Delsarte–Yudin and Cohn–Woo three-point bounds for 42 axes on ℝP¹¹ with the Riesz repulsion 1/r²

N = 42 undirected axes in ℝ¹² act as classical particles. Two at an angle θ have the distance r = sin θ. The energy E sums 1/r² over all 861 pairs, and E₀ is its minimum.

Bounds are rounded outwards (lower ones down, upper ones up). The percentages that pairs and triples leave or close come from the printed bounds.

With t = cos²θ, a pair has f(t) = 1/(1 − t). The zonal polynomials of ℝP¹¹ are P₁ = (12t − 1)/11, P₂ = (224t² − 84t + 3)/143, P₃ = (384t³ − 288t² + 48t − 1)/143, P₄ = (12672t⁴ − 14784t³ + 5040t² − 504t + 7)/2431, … By the addition theorem, each structure factor S_k = 1 + (1/21) Σ_pairs P_k(t) is a sum of squares. For h = Σ c_k P_k,
E = 882 c₀ − 21 h(1) + Σ_pairs (f − h) + 21 Σ_(k≥1) c_k S_k,
so E₀ ≥ 882 c₀ − 21 h(1) if h ≤ f and c₁, c₂, … ≥ 0.

Where should h touch f? The uniform moments are ⟨t^j⟩ = 1/12, 1/56, … If S₁ to S_m vanished, a particle's 41 partners would have Σ t^j = 42⟨t^j⟩ − 1 = 5/2, −1/4, … up to j = m. Rule m, the Gauss or Radau quadrature for these sums, puts w partners at each root t of a polynomial. As f's derivatives are nonnegative, its Hermite interpolant there is an h ≤ f. Each has c_k ≥ 0, and proves E₀ ≥ 21 Σ w f. The last column is the rule's own 1 + Σ w P_(m+1)(t), which no real configuration can make negative. All entries are calculated from the unrounded t and w.
m | polynomial | t (w) | f(t) | lower bound | S_(m+1)
1 | 82t − 5 | 0.061 (41) | 1.065 | 916.909 | 0.63
At m = 2, the rule has a root outside (0, 1). Rule 1 has S₃ = 1.3, S₄ = 0.86, S₅ = 1.1, S₆ = 0.98, S₇ = 1.0, and nothing negative up to k = 12, so by duality those degrees add nothing.

The tangent at t = 0.06 is, to 6 decimals,
h = 1.06383 + 1.131734(t − 0.06)
= 0.995926 + 1.131734t
= 1.090237 + 1.037423 P₁.
Here f − h = (t − 0.06)² f⁽²⁾(ξ)/2 ≥ 0, h(1) = 2.12766 and E₀ ≥ 916.90.

Rule 1 needs equiangular axes with Σ_z (x·z)(z·y) = (7/2) x·y. Among the 40 triangles on a pair, positive minus negative products of cosines would number (3/2)/√t = 6.0745, so 23.0373 would be positive, which isn't an integer. About one particle, each of its partners would see others at azimuthal cosines 0.198 (×23.037), −0.328 (×16.963), so (from the unrounded values) their structure factors on S¹⁰ would start 0, 0, 0.76, 0.6, 1.28, 1.28.

For three distinct particles x, y, z let u = x·y, v = x·z, p = y·z − uv and q = (1 − u²)(1 − v²). The zonal polynomials of the azimuths about x become Q₀ = 1, Q₁ = p, Q₂ = (11p² − q)/10, Q₃ = (13p³ − 3pq)/10, Q₄ = (65p⁴ − 26p²q + q²)/40, Q₅ = (17p⁵ − 10p³q + pq²)/8, … Averaged over triples, for i, j of the parity of k, M_k[i, j] = 40⟨u^i v^j Q_k⟩ + ⟨u^(i+j) (1 − u²)^k⟩ is positive semidefinite, by the same addition theorem, and the Gram determinant requires q ≥ p². A semidefinite program adds this up to total degree D, and interval arithmetic verifies its bound (D = 20 lost precision and is left out).
D | moments | nearest shells t (w) with w > 0.06, uncertified | lower bound | seconds
8 | 14 | 0.06 (41) | no gain | 0.1
12 | 33 | 0.06 (41) | no gain | 0.4
16 | 63 | 0.06 (41) | no gain | 1.4

The best of 1000 numerical descents has, numerically, 42 inequivalent sites, with t from 1×10⁻⁵ to 0.133. Its verified energy gives 916.909 ≤ E₀ ≤ 917.483. Random positions average 956.67, so the correlation energy (the amount that the upper bound saves) is 39.19. Pairs alone leave 1.5% of the correlation energy. Triples close 0% of that at D = 8, 0% at D = 12 and 0% at D = 16, leaving 1.5%.